The equation of state of the pair-hopping model on the sawtooth chain

Spin-½ electrons move on an infinite one-dimensional lattice with sites A and B in each cell. Each cell's bonds, with the far end's cell offset in brackets, are of two types:
  α (base): A–A(1), with t = 1, W = 1
  β (teeth): A–B, B–A(1), with t = 0.7, W = 0.49
Coordination numbers are 4 for A, and 2 for B.

  H = Σ_bonds [−t T_ij − W P_ij] + Σ_sites U d_i,

with T_ij = Σ_σ (c†_iσ c_jσ + h.c.), n_i = n_i↑ + n_i↓, d_i = n_i↑ n_i↓ and P_ij = c†_i↑ c†_i↓ c_j↓ c_j↑ + h.c. Here U = −2. Let e(n) be the ground-state energy per site at n electrons per site. What do bounds on it prove about the chemical potential, the charge gap at n = 1/2 and phase separation?

Bounds are rounded outwards (lower ones down, upper ones up), and the lines' intercepts down. Percentages come from the printed numbers.

Lower bounds come from Anderson's argument. In a symmetry-averaged state equivalent terms have equal means, so one cell of H − μ Σ n_i has the same mean as any cluster operator h with the same total coefficient for each type of term. That mean is at least the lowest level of h over all particle numbers. The coefficients are optimized on the sites A0 B0 A1 A2, and then on A0 B0 A1 B1 A2 B2 A3, there with T_ij and S_i·S_j allowed on further pairs (S_i the spin at i), in 1 s a point. Sites are named by position, so B1 is site B of cell 1. Upper bounds are from matrix-product states of bond dimension up to 56. The gap between the two is given relative to the energy that the upper bound gains over uncorrelated sites, filled at random so as to minimize just the on-site terms.

At n = 1/2, with sites numbered from 1 as listed, the coefficients on four sites, at μ = −1.98, round to
  h = −0.43 T_13 − 0.57 T_34 − 0.42 T_12 − 0.98 T_23 − 0.34 P_13 − 0.66 P_34 − 0.42 P_12 − 0.56 P_23 + 0.04 d_1 − 2.39 d_3 + 0.35 d_4 − 2 d_2 + 0.09 n_1 + 1.98 n_3 − 0.09 n_4 + 1.98 n_2.
With 0, 1, 2, … electrons the lowest levels are about 0.00, −0.39, −1.308, −1.309, −1.309, −0.18, 0.27, 2.93, 3.92. The proved minimum gives e ≥ [−1.3091 − 1.98]/2 ≥ −1.645.

The table's other lower bounds, including all those on 7 sites, come from separate certificates that are not shown. Unless stated otherwise, what follows uses the better lower bound in each row. Each certificate holds at every density, as a line of slope μ below e(n).
n | lower bound, 4 sites | lower bound, 7 sites | upper bound | uncorrelated sites | gap | the better bound's line
1/4 | −0.902 | −0.867 | −0.813 | −0.250 | 9.6% | −0.001 − 3.465n
1/2 | −1.645 | −1.500 | −1.425 | −0.500 | 8.1% | −0.443 − 2.115n
3/4 | −2.061 | −1.831 | −1.790 | −0.750 | 3.9% | −0.995 − 1.115n
1 | −2.281 | −2.080 | −2.049 | −1.000 | 3.0% | −1.239 − 0.841n
5/4 | −2.383 | −2.250 | −2.212 | −1.250 | 4.0% | −1.657 − 0.475n
3/2 | −2.425 | −2.343 | −2.294 | −1.500 | 6.2% | −2.412 + 0.046n
7/4 | −2.291 | −2.266 | −2.225 | −1.750 | 8.6% | −4.127 + 1.063n
Exactly, e(0) = 0 and e(2) = −2.

Since e is convex, its slopes on either side of n lie between those of any chords to a lower and a higher density. The best chords give:
  n = 1/4: μ ≥ (−0.867 − 0)/0.25 ≥ −3.47 and μ ≤ (−1.425 + 0.867)/0.25 ≤ −2.23
  n = 1/2: μ ≥ (−1.500 + 0.813)/0.25 ≥ −2.75 and μ ≤ (−1.790 + 1.500)/0.25 ≤ −1.16
  n = 3/4: μ ≥ (−1.831 + 1.425)/0.25 ≥ −1.63 and μ ≤ (−2.049 + 1.831)/0.25 ≤ −0.87
  n = 1: μ ≥ (−2.080 + 1.790)/0.25 ≥ −1.16 and μ ≤ (−2.212 + 2.080)/0.25 ≤ −0.52
  n = 5/4: μ ≥ (−2.250 + 2.049)/0.25 ≥ −0.81 and μ ≤ (−2.294 + 2.250)/0.25 ≤ −0.17
  n = 3/2: μ ≥ (−2.343 + 2.212)/0.25 ≥ −0.53 and μ ≤ (−2.225 + 2.343)/0.25 ≤ 0.48
  n = 7/4: μ ≥ (−2.266 + 2.294)/0.25 ≥ 0.11 and μ ≤ (−2 + 2.266)/0.25 ≤ 1.07
The charge gap at n = 1/2, the jump of the slope, is at most −1.16 + 2.75 = 1.59. Chords cannot show that it is positive.

If two densities coexist, e is linear between them. That rules out these pairs, and any that enclose them:
  0 and 1/2: mixed with weights 1/2 and 1/2, they have energy at least −0.750, but e(1/4) ≤ −0.813;
  1/4 and 3/4: mixed with weights 1/2 and 1/2, they have energy at least −1.349, but e(1/2) ≤ −1.425;
  3/4 and 5/4: mixed with weights 1/2 and 1/2, they have energy at least −2.041, but e(1) ≤ −2.049;
  1 and 3/2: mixed with weights 1/2 and 1/2, they have energy at least −2.2115, but e(5/4) ≤ −2.212;
  5/4 and 7/4: mixed with weights 1/2 and 1/2, they have energy at least −2.258, but e(3/2) ≤ −2.294;
  3/2 and 2: mixed with weights 1/2 and 1/2, they have energy at least −2.172, but e(7/4) ≤ −2.225.

At a given μ the density minimizes e − μn. A line a + sn and a trial value Φ of e − μn then require a + (s − μ)n ≤ Φ.
  At μ = −2.5 the state with n = 1/4 reaches −0.188, so n ≥ (−0.188 + 0.001)/(−3.465 + 2.5) ≥ 0.19 and n ≤ (−0.188 + 0.995)/(−1.115 + 2.5) ≤ 0.59.
  At μ = −1.5 the state with n = 1/2 reaches −0.675, so n ≥ (−0.675 + 0.443)/(−2.115 + 1.5) ≥ 0.37 and n ≤ (−0.675 + 0.995)/(−1.115 + 1.5) ≤ 0.84.
  At μ = −0.5 the state with n = 5/4 reaches −1.587, so n ≥ (−1.587 + 1.239)/(−0.841 + 0.5) ≥ 1.02 and n ≤ (−1.587 + 2.412)/(0.046 + 0.5) ≤ 1.52.
  At μ = 0 the state with n = 3/2 reaches −2.294, so n ≥ (−2.294 + 1.657)/(−0.475) ≥ 1.34 and n ≤ (−2.294 + 4.127)/1.063 ≤ 1.73.